# A lower bound from separate bonds, with squares for the couplings between them: one O–H σ bond and one O–O σ bond of the hydroperoxide ion with its O2–O1–H angle at 125°

The hydroperoxide ion (HO₂⁻, SMILES O[O-], with its heavy atoms numbered from the left), with its O2–O1–H angle set to 125°. Bond lengths in Å: O1–O2 1.46; O1–H 0.96. We keep 4 electrons in 4 atom-centred combinations of RHF/cc-pVDZ orbitals, and freeze the other 14. They are 1 = sp(O1→O2), 2 = p(O2→O1), 3 = sp(O1→H), 4 = s(H). Only the Coulomb integrals (pp|qq) and the larger exchange integrals (pq|pq) are kept, and the mean field of the others is included in h.

H = Σ h_pq E_pq + ½ Σ (pq|rs) (E_pq E_rs − δ_qr E_ps), where E_pq = a†_p↑ a_q↑ + a†_p↓ a_q↓. It is defined by these rounded integrals, in units of 5 millihartree, with h_pq = h_qp and (pq|rs) = (qp|rs) = (rs|pq). Any others are zero.
h11 = −475, h22 = −263, h33 = −483, h44 = −279, h12 = −70, h13 = −37, h14 = −13, h23 = 1, h24 = −14, h34 = −91
(11|11) = 196, (11|22) = 98, (11|33) = 161, (11|44) = 83, (22|22) = 182, (22|33) = 73, (22|44) = 51, (33|33) = 214, (33|44) = 109, (44|44) = 150
(13|13) = 14

Proved bounds are rounded outwards, the gaps between them come from the printed numbers, and a number after “at most” is rounded up. Means, estimates and other approximate numbers below are rounded one at a time, so a list of them can miss its exact total in the last digit, and one that shows as zero may just be small. The bounds and gains that are used to compare choices come from unrounded coefficients, so a proof with rounded ones can differ from them. Choices that are combined are tuned again together, so their gains do not simply add.

The aim is to bound the lowest energy E of 4 electrons from below, while solving nothing larger than two orbitals. Write E12 for E_pq with p = 1 and q = 2, n1 = E11, T12 = E12 + E21, d1 = n1 (n1 − 1)/2 for double occupation, and |X|² = X†X.

An exchange integral K = (pq|pq) contributes −½ K n_p n_q − 2K S_p·S_q + K P_pq to H, where S_p is the spin in orbital p and P_pq = (E_pq² + E_qp²)/2 moves a pair. Between fragments, count its first term as part of the Coulomb repulsion.

## Choosing the fragments

Keep together pairs of orbitals that form bonds in the Hartree–Fock state, and give each fragment the number of electrons that it has there, rounded:
A: orbitals 1 and 2, joined by h12 = −70, with two electrons
B: orbitals 3 and 4, joined by h34 = −91, with two electrons
Solving each bond in the mean field of the rest gives occupations near m = (1.3, 0.7, 1.2, 0.8). The potential that these put on each orbital from the other fragments is (251.2, 128.4, 251.3, 143.6). Measure each fragment's excess of electrons Q, and each bond's dipole D, from them:
QA = n1 + n2 − 2, QB = n3 + n4 − 2
DA = (n1 − n2)/2 − 0.3, DB = (n3 − n4)/2 − 0.2

Then, with the mean field's double counting as the constant,
H = −416.44 + HA + HB + W − 37 T13 − 13 T14 + T23 − 14 T24 − 28 S1·S3 + 14 P13
HA = −223.8 n1 − 134.6 n2 + 196 d1 + 182 d2 + 98 n1 n2 − 70 T12
HB = −231.7 n3 − 135.4 n4 + 214 d3 + 150 d4 + 109 n3 n4 − 91 T34
W = 90.25 QA QB + 46.5 QA DB + 56.5 QB DA + 49 DA DB

## A trial state

Each bond's lowest singlet comes from a 3 × 3 matrix. With the electrons created in the order of their orbitals, up before down, the fragments' states are close to
φA = 50|20⟩ + 44|↑↓⟩ − 44|↓↑⟩ + 22|02⟩, with ⟨HA⟩ ≈ −374.35 and ⟨DA²⟩ ≈ 0.35
φB = 50|20⟩ + 45|↑↓⟩ − 45|↓↑⟩ + 28|02⟩, with ⟨HB⟩ ≈ −414.66 and ⟨DB²⟩ ≈ 0.39
From the unrounded means, their product Φ has an energy of about −1205.46. Mixing in a little of what the couplings do to it, in amounts that are tuned numerically with the whole of H, gives
ψ = (1 − 0.11 DA DB + 0.12 E13 + 0.09 E14 + 0.05 E31 + 0.02 E32 + 0.02 E42) Φ
and summing exactly over its determinants shows that E ≤ −1209.10.

## A first bound

Each T lies between −2 and 2, so the hops between fragments contribute at least −130. Each P_pq − 2 S_p·S_q is at least −1, as its two parts act on different occupations, so the exchange contributes at least −14. W has only cross terms, and since 2xy ≥ −x² − y², it becomes a sum of squares once enough of each Q² and D² is added. What is added is subtracted from that fragment's Hamiltonian. The amounts are tuned numerically. A Q² costs nothing so long as the fragment still prefers its own number of electrons, but a D² costs its mean value, so the tuning keeps those small.

Completing squares exactly, with the last Q eliminated, confirms that
W + 101.3 QA² + 113.4 QB² + 37.7 DA² + 32.8 DB² ≥ 0.
Subtract from each fragment's Hamiltonian all the terms that were added for it to complete squares, and also μQ, with μ = 15, which changes nothing as the Q add up to zero. Its lowest levels with each number of electrons, rounded down, are then these.

| fragment | 0 | 1 | 2 | 3 | 4 |
| --- | --- | --- | --- | --- | --- |
| A | −378.60 | −355.84 | −388.13 | −356.50 | −385.40 |
| B | −424.92 | −391.52 | −428.11 | −380.07 | −419.12 |

Adding the lowest of each gives E ≥ −416.44 − 130 − 14 − 388.13 − 428.11 = −1376.68.

The lower bound is at most 167.58 below the upper bound. Evaluating each nonnegative part in ψ shows where that slack lies.

| part | slack |
| --- | --- |
| the bound on the hops | 124.06 |
| the bound on the exchange | 14.08 |
| the quadratic form | 26.47 |
| fragment A, above its lowest level | 1.47 |
| fragment B, above its lowest level | 1.50 |

## What to improve

The couplings lower the energy from Φ to ψ by only about 3.64, as they act at second order, while this bound pays for them at first order. The cure is to use squares whose large part gives zero on Φ.

For the hops, it may help to use each bond's bonding and antibonding orbitals, which are nearly full and nearly empty unless the bond is stretched. Name them after the bond, with a star for antibonding. Before normalizing, simple ones are
A = (4, 3) and A* = (3, −4) on orbitals 1 and 2, with ⟨nA*⟩ ≈ 0.03 in φA
B = (4, 3) and B* = (3, −4) on orbitals 3 and 4, with ⟨nB*⟩ ≈ 0.02 in φB
Between the normalized orbitals, the hops are
−34.48 T(A, B) − 2.36 T(A, B*) − 16.36 T(A*, B) − 16.52 T(A*, B*)

With the best coefficients, better squares would gain this much (computed, not proved).

| better squares for | gain |
| --- | --- |
| the hops as they stand | 36.31 |
| the hops in terms of bonding and antibonding orbitals | 113.38 |
| the exchange | 10.43 |
| the dipoles | 24.50 |

Combined with the exchange and the dipoles, the two ways of treating the hops would gain about 80.72 and 148.49 in all, when tuned together. Treat the hops in terms of bonding and antibonding orbitals, the exchange and the dipoles.

Besides rounding, two things can make a proof fall short: its tuning leaves safety margins, and it doesn't split a coupling between two fragments if either unrounded part would be under a fifth of it.

## Squares for the hops that Pauli's principle blocks

A hop τ T between two nearly full orbitals p and q can hardly act. Summing over spin, |α a_p† − τ a_q†|²/α = τ T_pq + α (2 − n_p) + (τ²/α)(2 − n_q), in which both new terms nearly vanish on Φ. Between two nearly empty orbitals, use |α a_p + τ a_q|²/α in the same way. With α tuned, and rounding up,
−34.48 T(A, B) + 31.62(2 − nA) + 37.6(2 − nB) ≥ 0
−16.52 T(A*, B*) + 12.35 nA* + 22.1 nB* ≥ 0

## Squares for the charge transfer

Let [Q > 0] and [Q < 0] project on too many and too few electrons in the fragment of orbital p. Removing an electron from p either starts from Q > 0 or ends at Q < 0, so, summing over spin,
|α a_p [Q > 0] + τ a_q|²/α + |α′ a_p† [Q < 0] − τ a_q†|²/α′ = τ T_pq + α n_p [Q > 0] + (τ²/α) n_q + α′ (2 − n_p) [Q < 0] + (τ²/α′)(2 − n_q).
The terms with α and α′ act only on ionized fragments, whose levels have room to come down. A hop's coefficient can be split into a part τ for each of its ends, to use the room in both fragments. With tuned values, and rounding up,
−2.36 T(A, B*) + 2.43 nA [QA > 0] + 2.3 nB* + 14(2 − nA) [QA < 0] + 0.4(2 − nB*) ≥ 0
−8.24 T(A*, B) + 35 nA* [QA > 0] + 1.94 nB + 11.9(2 − nA*) [QA < 0] + 5.71(2 − nB) ≥ 0
−8.12 T(A*, B) + 13.7 nB [QB > 0] + 4.82 nA* + 35(2 − nB) [QB < 0] + 1.89(2 − nA*) ≥ 0

## Squares for the exchange

The spin S_p of one orbital in a bond turns the bond's singlet into its triplet. So does the anti-Hermitian spin current S_pq − S_qp, where S_pq = ½ a_p† σ a_q with σ the Pauli matrices. A combination Y of the two annihilates the singlet if, apart from its sign, the current's coefficient is the covalent amplitude divided by the sum of the ionic ones. Rounding that gives
Y1 = S1 − 0.61(S12 − S21)
Y3 = S3 − 0.58(S34 − S43)

For a spin S_r in another fragment, summing over components, |α Y_p + ½ τ S_r|²/α = τ S_p·S_r + α |Y_p|² + (τ²/4α) S_r², and α can grow until an excited level of p's fragment comes down to its ground state. With tuned values, and rounding up,
−14 S1·S3 + 16|Y1|² + 3.07 S3² ≥ 0
−14 S1·S3 + 16|Y3|² + 3.07 S1² ≥ 0

Removing a pair from orbital p, with b_p = a_p↓ a_p↑, either starts from Q > 0 in its fragment or ends at Q < −1. With brackets for the projectors on these, and e_p = 1 − n_p + d_p for an empty orbital, the squares |α b_p [Q > 0] + τ b_q|²/α + |α′ b_p† [Q < −1] + τ b_q†|²/α′ give, after rounding up,
14 P13 + 48.5 d3 [QB > 0] + 4.05 d1 + 59.9 e3 [QB < −1] + 3.28 e1 ≥ 0

## Squares for the dispersion

Give half of each product of two dipoles to each of its bonds. The terms of W with a dipole are then Σ D V, where the fields are
VA = 56.5 QB + 24.5 DB
VB = 46.5 QA + 24.5 DA
D doesn't vanish on a bond's state φ, but the anti-Hermitian current E_pq − E_qp excites φ in nearly the same way. So R = D + y (E_pq − E_qp) nearly annihilates it, when y minimizes the length of Rφ:
RA = DA − 0.37(E12 − E21), with ⟨|RA|²⟩ ≈ 0.006 in φA
RB = DB − 0.41(E34 − E43), with ⟨|RB|²⟩ ≈ 0.003 in φB
The current drops out of the cross term of the square w |R + V/2w|² = w |R|² + D V + V²/4w, because it commutes with V. That replaces D V by −V²/4w, a polarization energy, and subtracts w |R|² from the bond's Hamiltonian. So w can grow until that brings one of the bond's other levels down to φ. Tuning all the coefficients together gives w = 63.7 for A and w = 69.6 for B. What is left of W is its terms with two Q, which we call W′.

## The improved bound

Completing squares exactly, with the last Q eliminated, confirms that
W′ − VA²/254.8 − VB²/278.4 + 61 QA² + 63.7 QB² + 5.2 DA² + 6 DB² ≥ 0.
Subtract from each fragment's Hamiltonian all the terms that were added for it to complete squares, and also μQ, with μ = 26, which changes nothing as the Q add up to zero. Its lowest levels with each number of electrons, rounded down, are then these.

| fragment | 0 | 1 | 2 | 3 | 4 |
| --- | --- | --- | --- | --- | --- |
| A | −320.31 | −384.75 | −386.55 | −385.23 | −362.26 |
| B | −423.15 | −424.44 | −425.51 | −423.91 | −372.61 |

Adding the lowest of each gives E ≥ −416.44 − 386.55 − 425.51 = −1228.5.

The lower bound is at most 19.40 below the upper bound. Evaluating each nonnegative part in ψ shows where that slack lies.

| part | slack |
| --- | --- |
| the squares for T(A, B) | 2.03 |
| the squares for T(A, B*) | 0.70 |
| the squares for T(A*, B) | 3.49 |
| the squares for T(A*, B*) | 1.10 |
| the squares for S1·S3 | 2.70 |
| the squares for P13 | 1.81 |
| the square with RA | 0.90 |
| the square with RB | 0.47 |
| the quadratic form | 2.70 |
| fragment A, above its lowest level | 1.90 |
| fragment B, above its lowest level | 1.60 |

## Result

So −1228.50 ≤ E ≤ −1209.10 is proved for this Hamiltonian. The window is 19.40 wide (about 97 millihartree). Diagonalizing in floating point gives E ≈ −1209.34, which isn't part of the proof.

# The same method for 8 electrons in 6 orbitals of azomethane with its C4–H10 bond stretched to 1.40 Å

Azomethane (C₂H₆N₂, SMILES C/N=N/C, with its heavy atoms numbered from the left), with its C4–H10 bond stretched from 1.09 to 1.40 Å. Bond lengths in Å: N2–N3 1.24. We keep 8 electrons in 6 atom-centred combinations of RHF/6-31G* orbitals, and freeze the other 24. They are 1 = sp(N3), 2 = sp(N2), 3 = p(N2), 4 = p(N3), 5 = sp(C4→H10), 6 = s(H10). Only the Coulomb integrals (pp|qq) and the larger exchange integrals (pq|pq) are kept, and the mean field of the others is included in h.

H = Σ h_pq E_pq + ½ Σ (pq|rs) (E_pq E_rs − δ_qr E_ps), where E_pq = a†_p↑ a_q↑ + a†_p↓ a_q↓. It is defined by these rounded integrals, in units of 10 millihartree, with h_pq = h_qp and (pq|rs) = (qp|rs) = (rs|pq). Any others are zero.
h11 = −336, h22 = −333, h33 = −316, h44 = −326, h55 = −249, h66 = −211, h12 = 8, h15 = 9, h16 = −3, h26 = −3, h34 = −18, h56 = −25
(11|11) = 79, (11|22) = 29, (11|33) = 33, (11|44) = 64, (11|55) = 28, (11|66) = 19, (22|22) = 78, (22|33) = 64, (22|44) = 33, (22|55) = 24, (22|66) = 23, (33|33) = 72, (33|44) = 38, (33|55) = 23, (33|66) = 21, (44|44) = 71, (44|55) = 31, (44|66) = 21, (55|55) = 74, (55|66) = 42, (66|66) = 74
(14|14) = 8, (23|23) = 8

The aim is to bound the lowest energy E of 8 electrons from below, while solving nothing larger than two orbitals.

## Choosing the fragments

Keep together pairs of orbitals that form bonds in the Hartree–Fock state, and give each fragment the number of electrons that it has there, rounded:
A: orbital 1, with two electrons
B: orbital 2, with two electrons
C: orbitals 3 and 4, joined by h34 = −18, with two electrons
F: orbitals 5 and 6, joined by h56 = −25, with two electrons
Solving each bond in the mean field of the rest gives occupations near m = (2, 2, 1, 1, 1.1, 0.9). The potential that these put on each orbital from the other fragments is (198.9, 198.1, 230.2, 239, 158, 126). Measure each fragment's excess of electrons Q, and each bond's dipole D, from them:
QA = n1 − 2, QB = n2 − 2, QC = n3 + n4 − 2, QF = n5 + n6 − 2
DC = (n3 − n4)/2, DF = (n5 − n6)/2 − 0.1

Then, with the mean field's double counting as the constant,
H = −775.2 + HA + HB + HC + HF + W + 8 T12 + 9 T15 − 3 T16 − 3 T26 − 16 S1·S4 + 8 P14 − 16 S2·S3 + 8 P23
HA = −137.1 n1 + 79 d1
HB = −134.9 n2 + 78 d2
HC = −85.8 n3 − 87 n4 + 72 d3 + 71 d4 + 38 n3 n4 − 18 T34
HF = −91 n5 − 85 n6 + 74 d5 + 74 d6 + 42 n5 n6 − 25 T56
W = 29 QA QB + 46.5 QA QC + 23.5 QA QF − 27 QA DC + 9 QA DF + 46.5 QB QC + 23.5 QB QF + 27 QB DC + QB DF + 24 QC QF + 6 QC DF − 4 QF DC − 8 DC DF

## A trial state

Each bond's lowest singlet comes from a 3 × 3 matrix. With the electrons created in the order of their orbitals, up before down, the fragments' states are close to
φA = |2⟩, with ⟨HA⟩ ≈ −195.20
φB = |2⟩, with ⟨HB⟩ ≈ −191.80
φC = 31|20⟩ + 50|↑↓⟩ − 50|↓↑⟩ + 33|02⟩, with ⟨HC⟩ ≈ −157.77 and ⟨DC²⟩ ≈ 0.29
φF = 40|20⟩ + 50|↑↓⟩ − 50|↓↑⟩ + 34|02⟩, with ⟨HF⟩ ≈ −170.68 and ⟨DF²⟩ ≈ 0.35
From the unrounded means, their product Φ has an energy of about −1490.65. Mixing in a little of what the couplings do to it, in amounts that are tuned numerically with the whole of H, gives
ψ = (1 + 0.05 DC DF − 0.11 E51 − 0.02 E52 + 0.05 E61 + 0.03 E62) Φ
and summing exactly over its determinants shows that E ≤ −1492.75.

## A first bound

Each T lies between −2 and 2, so the hops between fragments contribute at least −46. Each P_pq − 2 S_p·S_q is at least −1, as its two parts act on different occupations, so the exchange contributes at least −16.

Completing squares exactly, with the last Q eliminated, confirms that
W + 52 QA² + 51.2 QB² + 21.5 QC² + 30.1 QF² + 12.8 DC² + 3.4 DF² ≥ 0.
Subtract from each fragment's Hamiltonian all the terms that were added for it to complete squares, and also μQ, with μ = 7, which changes nothing as the Q add up to zero. Its lowest levels with each number of electrons, rounded down, are then these.

| fragment | 0 | 1 | 2 | 3 | 4 |
| --- | --- | --- | --- | --- | --- |
| A | −194.00 | −182.10 | −195.20 | none | none |
| B | −190.80 | −179.10 | −191.80 | none | none |
| C | −72.00 | −122.11 | −161.94 | −161.44 | −150.60 |
| F | −106.44 | −137.13 | −171.90 | −169.13 | −170.44 |

Adding the lowest of each gives E ≥ −775.2 − 46 − 16 − 195.2 − 191.8 − 161.94 − 171.9 = −1558.04.

The lower bound is at most 65.29 below the upper bound.

| part | slack |
| --- | --- |
| the bound on the hops | 42.01 |
| the bound on the exchange | 16.00 |
| the quadratic form | 6.37 |
| fragment A, above its lowest level | 0.31 |
| fragment B, above its lowest level | 0.03 |
| fragment C, above its lowest level | 0.46 |
| fragment F, above its lowest level | 0.11 |

## What to improve

The couplings lower the energy from Φ to ψ by only about 2.10, as they act at second order, while this bound pays for them at first order.

For the hops, it may help to use each bond's bonding and antibonding orbitals, which are nearly full and nearly empty unless the bond is stretched. Before normalizing, simple ones are
C = (1, 1) and C* = (1, −1) on orbitals 3 and 4, with ⟨nC*⟩ ≈ 0.09 in φC
F = (1, 1) and F* = (1, −1) on orbitals 5 and 6, with ⟨nF*⟩ ≈ 0.05 in φF
Between the normalized orbitals, the hops are
8 T(1, 2) + (6/√2) T(1, F) + (12/√2) T(1, F*) − (3/√2) T(2, F) + (3/√2) T(2, F*)

With the best coefficients, better squares would gain this much (computed, not proved).

| better squares for | gain |
| --- | --- |
| the hops as they stand | 38.46 |
| the hops in terms of bonding and antibonding orbitals | 39.37 |
| the exchange | 14.44 |
| the dipoles | 5.06 |

Combined with the exchange and the dipoles, the two ways of treating the hops would gain about 59.88 and 61.36 in all, when tuned together. Treat the hops in terms of bonding and antibonding orbitals, the exchange and the dipoles.

## Squares for the hops that Pauli's principle blocks

With α tuned, and rounding up,
8 T(1, 2) + 7.66(2 − n1) + 8.36(2 − n2) ≥ 0
(6/√2) T(1, F) + 3.93(2 − n1) + 4.59(2 − nF) ≥ 0
−(3/√2) T(2, F) + 2.06(2 − n2) + 2.19(2 − nF) ≥ 0

## Squares for the charge transfer

With tuned values, and rounding up,
(3/√2) T(1, F*) + 8.6(2 − n1) [QA < 0] + 0.53(2 − nF*) ≥ 0
(9/√2) T(1, F*) + 31 nF* [QF > 0] + 1.31 n1 + 22.2(2 − nF*) [QF < 0] + 1.83(2 − n1) ≥ 0
(2/√2) T(2, F*) + 6(2 − n2) [QB < 0] + 0.34(2 − nF*) ≥ 0
(1/√2) T(2, F*) + 3.5 nF* [QF > 0] + 0.15 n2 + 2.3(2 − nF*) [QF < 0] + 0.22(2 − n2) ≥ 0

## Squares for the exchange

The spin S_p of one orbital in a bond turns the bond's singlet into its triplet. So does the anti-Hermitian spin current S_pq − S_qp, where S_pq = ½ a_p† σ a_q with σ the Pauli matrices. A combination Y of the two annihilates the singlet if, apart from its sign, the current's coefficient is the covalent amplitude divided by the sum of the ionic ones. Rounding that gives
Y3 = S3 − 0.78(S34 − S43)
Y4 = S4 + 0.78(S34 − S43)

The spin of a filled or empty orbital gives zero on Φ as it is, so there Y_p = S_p. With tuned values, and rounding up,
−16 S1·S4 + 6.84|Y4|² + 9.37 S1² ≥ 0
−16 S2·S3 + 5.17|Y3|² + 12.4 S2² ≥ 0

Removing a pair from orbital p, with b_p = a_p↓ a_p↑, either starts from Q > 0 in its fragment or ends at Q < −1. With brackets for the projectors on these, and e_p = 1 − n_p + d_p for an empty orbital, the squares |α b_p [Q > 0] + τ b_q|²/α + |α′ b_p† [Q < −1] + τ b_q†|²/α′ give
8 P14 + 30.9 e1 [QA < −1] + 2.08 e4 ≥ 0
8 P23 + 33 e2 [QB < −1] + 1.94 e3 ≥ 0

## Squares for the dispersion

The terms of W with a dipole are then Σ D V, where the fields are
VC = −27 QA + 27 QB − 4 QF − 4 DF
VF = 9 QA + QB + 6 QC − 4 DC
D doesn't vanish on a bond's state φ, but the anti-Hermitian current E_pq − E_qp excites φ in nearly the same way. So R = D + y (E_pq − E_qp) nearly annihilates it, when y minimizes the length of Rφ:
RC = DC − 0.32(E34 − E43), with ⟨|RC|²⟩ ≈ 0.000 in φC
RF = DF − 0.37(E56 − E65), with ⟨|RF|²⟩ ≈ 0.002 in φF
Tuning all the coefficients together gives w = 29.1 for C and w = 13.7 for F.

## The improved bound

Completing squares exactly, with the last Q eliminated, confirms that
W′ − VC²/116.4 − VF²/54.8 + 30.7 QA² + 31.5 QB² + 23.8 QC² + 2.1 QF² + 0.5 DC² + 0.9 DF² ≥ 0.
Subtract from each fragment's Hamiltonian all the terms that were added for it to complete squares, and also μQ, with μ = 1, which changes nothing as the Q add up to zero. Its lowest levels with each number of electrons, rounded down, are then these.

| fragment | 0 | 1 | 2 | 3 | 4 |
| --- | --- | --- | --- | --- | --- |
| A | −195.74 | −197.16 | −197.82 | none | none |
| B | −190.28 | −191.49 | −192.10 | none | none |
| C | −97.22 | −133.60 | −158.72 | −158.60 | −147.80 |
| F | −70.85 | −172.27 | −173.09 | −171.92 | −115.55 |

Adding the lowest of each gives E ≥ −775.2 − 197.82 − 192.1 − 158.72 − 173.09 = −1496.93.

The lower bound is at most 4.18 below the upper bound.

| part | slack |
| --- | --- |
| the squares for T(1, 2) | 0.08 |
| the squares for T(1, F) | 0.34 |
| the squares for T(1, F*) | 1.07 |
| the squares for T(2, F) | 0.09 |
| the squares for T(2, F*) | 0.78 |
| the squares for S1·S4 | 0.17 |
| the squares for P14 | 0.28 |
| the squares for S2·S3 | 0.02 |
| the squares for P23 | 0.30 |
| the square with RC | 0.15 |
| the square with RF | 0.12 |
| the quadratic form | 0.41 |
| fragment A, above its lowest level | 0.02 |
| fragment B, above its lowest level | 0.00 |
| fragment C, above its lowest level | 0.21 |
| fragment F, above its lowest level | 0.13 |
| rounding of the total and of the rows above | 0.01 |

## Result

So −1496.93 ≤ E ≤ −1492.75 is proved for this Hamiltonian. The window is 4.18 wide (about 42 millihartree). Diagonalizing in floating point gives E ≈ −1493.00, which isn't part of the proof.